Ground state of 21 particles with the Coulomb repulsion 1/r in a 2D Mexican-hat trap

21 identical classical particles move in 2 dimensions, each with the energy U = ρ⁴/4 − ρ²/2 at distance ρ from the centre. Each of the 210 pairs adds v = 1/r, with r the straight-line distance. Enclose the lowest energy E₀ over all configurations.

Bounds are rounded outwards (lower ones down, upper ones up). Gaps come from the printed bounds.

The tangent in r² at r = 2.35 gives v ≥ 0.63829 − 0.038528r² (rounded outwards). As Σ_pairs r² ≤ 21 Σρ², each particle is left with U − 0.809088ρ² ≥ −1.7138, and E₀ ≥ 98.0. A regular 21-gon at ρ = 1.74 has the distances 0.519, 1.026, 1.51, 1.96, 2.367, 2.721, 3.014, 3.239, 3.393, 3.47. Unrounded, they give v = 1.928, 0.9749, 0.6623, 0.5101, 0.4225, 0.3675, 0.3318, 0.3087, 0.2947, 0.2882, with U = 0.77779, so E₀ ≤ 144.20.

The best of 600 numerical descents (3 mirror lines), with its particles grouped by ρ, and with distances and energies from the unrounded positions:
particles | ρ | azimuths φ (°) | nearest r | ΣU | Σv within
6 | 1.01 | 36 96 156 216 276 336 | 0.86 to 0.89 | −1.4993 | 10.8547
15 | 1.8 to 1.87 | 0 24 48 72 96 120 144 168 192 216 240 264 288 312 336 | 0.75 to 0.77 | 17.2676 | 55.2729
Pairs between rows add 53.5469. The total, verified and rounded up, gives E₀ ≤ 135.443.

Let K(x, x′) = Σ_m K_m(ρ, ρ′) cos m(φ − φ′). If each K_m is a positive semidefinite form in a few functions of ρ, then Σ_ij K, with i = j included, is a sum of squares. Subtracting it and sharing the one-body terms among the pairs gives E₀ ≥ 210 min [v − 2K(x, x′) + W(x) + W(x′)] with W = [U − K(x, x)]/20. With functions adapted to the trial configuration above, a semidefinite program picks K at sampled positions, and the minimum is then bounded rigorously on small cells, and far out by the growth of U. Its dual, the relaxed optimum, is a pair distribution that no configuration need have. The table gives its (uncertified) particle count and mean ρ in zones cut midway between the rows above. Gaps are relative to 21a|v′(a)| = 28.1, with a = 0.748 the median nearest distance.
functions for m = 0, 1, … | relaxed optimum | lower bound | gap | seconds
3 2 1 1 1 | 1.82 at 0.74, 19.18 at 1.72 | 125.47 | 35% | 7.5
4 3 2 2 1 1 1 | 3.06 at 0.87, 17.94 at 1.73 | 131.15 | 15% | 8.4
6 4 4 3 3 2 2 1 1 1 1 | 4.62 at 0.92, 16.38 at 1.79 | 134.625 | 2.9% | 9.0
7 6 5 5 5 4 4 3 3 2 2 2 1 1 1 1 | 6.32 at 1.04, 14.68 at 1.84 | 135.371 | 0.26% | 18
10 8 8 7 7 6 6 5 5 5 4 4 3 3 3 2 2 2 1 1 1 1 | 6.31 at 1.03, 14.69 at 1.84 | 135.396 | 0.17% | 42

A harmonic costs nothing on a thin ring where its own sum vanishes. On the trial's largest row, the unrounded angles give Σ_ij cos m(φ − φ′) = 0, 0, 0.0003, 0, 0, 0.04, 0, 0, 0.1, 0, 0, 0.004, 0, 0 for m = 1 to 14. Most of the best kernel's gap of 0.047 is lost in passing from sampled positions to whole cells.

The number n of particles with ρ < 1.4375 is 6 in the trial and 6.31 in the best kernel's relaxed optimum. Once n is fixed, pairs with two, one or no particles there can have separate minima. For n = 6 a new kernel gives 15 × 0.635156 + 90 × 0.644144 + 105 × 0.646801 ≥ 135.414. One more kernel is made for n = 0 to 5 together and one for n = 7 to 21 together (162 s in all), and each n takes the best bound from any kernel, the earlier ones included:
n | E, at least
0 to 3 | 135.946
4 | 135.774
5 | 135.588
6 | 135.414
7 | 135.439
8 | 135.578
9 to 21 | 135.720
Bounds above 135.443 rule out all but n = 6 and 7 for a ground state. In all, 135.414 ≤ E₀ ≤ 135.443, a gap of 0.10% against the tangent's 133%.